The transverse-field Ising model on a polyhedron of 10 triangles and 3 quadrilaterals, at Γ = 0.5

With Pauli matrices on 10 sites, H = C − Γ Σ Xᵢ and C = Σ J ZᵢZⱼ over 21 bonds:
J = 1 on the path 1–2–…–10, 1–4, 1–8, 2–6, 2–7, 3–5, 3–6, 4–10, 5–9, 5–10, 6–9, 7–9, 8–10
Bound the lowest energy E₀.

Bounds are rounded outwards (lower ones down, upper ones up), and the values g(b) are rounded down before they are summed. Errors come from the printed bounds.

C is least, −11, in 6 configurations, such as {2,4,5,6,8} down, which frustrates 2–6, 4–5, 5–6, 7–9, 9–10. So −11 − 10×0.5 = −16 ≤ E₀ ≤ −11. Give each site half of its bonds' energy, of size at most ½Σ|J|. Xᵢ anticommutes with that, so E₀ ≥ −√(0.5² + 1.5²) − 6×√(0.5² + 2²) − 3×√(0.5² + 2.5²) ≥ −21.599. That ignores frustration. Sharing out only 0.15C, and bounding the rest by C's minimum, E₀ ≥ −0.85×11 − √(0.5² + 0.225²) − 6×√(0.5² + 0.3²) − 3×√(0.5² + 0.375²) ≥ −15.272.

No off-diagonal element is positive, so E₀ ≥ min Hψ/ψ over configurations, for any ψ > 0 (Barta). Take ψ = r^(C/2) with r = 0.64. If flipping site i raises C by 2bᵢ, then Hψ/ψ = Σ g(bᵢ) with g(b) = −b/2 − 0.5×0.64ᵇ, which is at least −2.554 at b = 5, −2.084 at 4, −1.632 at 3, −1.205 at 2, −0.82 at 1, −0.5 at 0, −0.282 at −1, −0.221 at −2, −0.408 at −3, −0.981 at −4, −2.157 at −5. The worst configuration at each value of C:
C | configurations | down spins of the worst | Hψ/ψ
−11 | 6 | {2,4,5,6,8} | 2g(4) + g(3) + 4g(2) + 3g(1) ≥ −13.08
−9 | 14 | {2,4,5,6,8,9} | 3g(4) + g(3) + 3g(2) + 3g(−1) ≥ −12.345
−7 | 36 | {1,3,5,7} | g(4) + 2g(3) + 3g(2) + g(1) + g(0) + g(−1) + g(−2) ≥ −10.786
−5 | 132 | {2,5,8} | g(5) + 2g(4) + g(1) + 3g(0) + 2g(−1) + g(−2) ≥ −9.827
−3 | 204 | {2,4,8} | 3g(4) + g(3) + 3g(0) + 3g(−3) ≥ −10.608
−1 | 174 | {1,3,7} | 2g(4) + g(3) + g(2) + 2g(0) + g(−1) + 2g(−3) + g(−4) ≥ −10.084
1 | 144 | {1,3,5} | 2g(3) + 2g(2) + g(0) + g(−1) + 2g(−2) + g(−3) + g(−4) ≥ −8.287
3 | 112 | {2,5} | g(5) + g(4) + g(0) + 2g(−1) + 3g(−2) + g(−3) + g(−4) ≥ −7.754
5 | 96 | {2,4} | 2g(4) + g(1) + g(0) + 2g(−2) + 2g(−3) + g(−4) + g(−5) ≥ −9.884
7 | 66 | {1,3} | g(4) + g(3) + 2g(0) + g(−2) + 2g(−3) + 2g(−4) + g(−5) ≥ −9.872
9 | 12 | {2,3} | 2g(2) + 2g(−1) + 2g(−2) + g(−3) + 2g(−4) + g(−5) ≥ −7.943
11 | 12 | {1,2} | g(2) + g(1) + 4g(−2) + g(−3) + g(−4) + 2g(−5) ≥ −8.612
13 | 12 | {2} | g(4) + g(−1) + 2g(−2) + g(−3) + 3g(−4) + 2g(−5) ≥ −10.473
15 | 2 | {1} | g(3) + 3g(−2) + 3g(−4) + 3g(−5) ≥ −11.709
21 | 2 | {} | g(−3) + 6g(−4) + 3g(−5) ≥ −12.765
So Barta's bound is E₀ ≥ −13.08.

The eigenvector certifies −12.03781 ≤ E₀ ≤ −12.03780. It has mean X ≈ 0.37, and weight ≈ 0.72 on the 6 minima of C. Optimized Barta and Rayleigh bounds, with sizes counted after symmetry, and errors from that upper end relative to the 1.0378 that it gains below −11:
  log ψ ∝ C (1 parameter): −13.071 (99.6%) and −11.737 (29%)
  a weight per bond (5 parameters): −12.542 (49%) and −11.925 (11%)
  + ZᵢZⱼ at distance 2 (11 parameters): −12.273 (23%) and −12.008 (2.9%)
  + all ZᵢZⱼ (12 parameters): −12.243 (20%) and −12.013 (2.4%)
  + any function of each bᵢ (20 parameters, 0.1 s): −12.074 (3.5%) and −12.023 (1.4%)
Minimizing ⟨H⟩ subject only to ⟨O†O⟩ ≥ 0 needs no enumeration. It gives −12.639 (58%; 40 moments) with O spanned by 1 and single Paulis, −12.453 (40%; 97 moments) with bond ZZ too and −12.0475 (0.93%; 667 moments, 0.8 s) with all bond strings.

The two simple lower bounds at other fields, each retuned, with wC shared out among the sites and the rest bounded by C's minimum:
Γ | w | anticommutation ≥ | r | Barta ≥ | E₀ ≤
0.25 | 0.05 | −13.17 | 0.55 | −11.81 | −11.29
1 | 0.3 | −19.55 | 0.734 | −16.34 | −14.43
3 | 0.85 | −36.63 | 0.8691 | −33.28 | −31.49
10 | 1 | −102.23 | 0.9535 | −101.21 | −100.49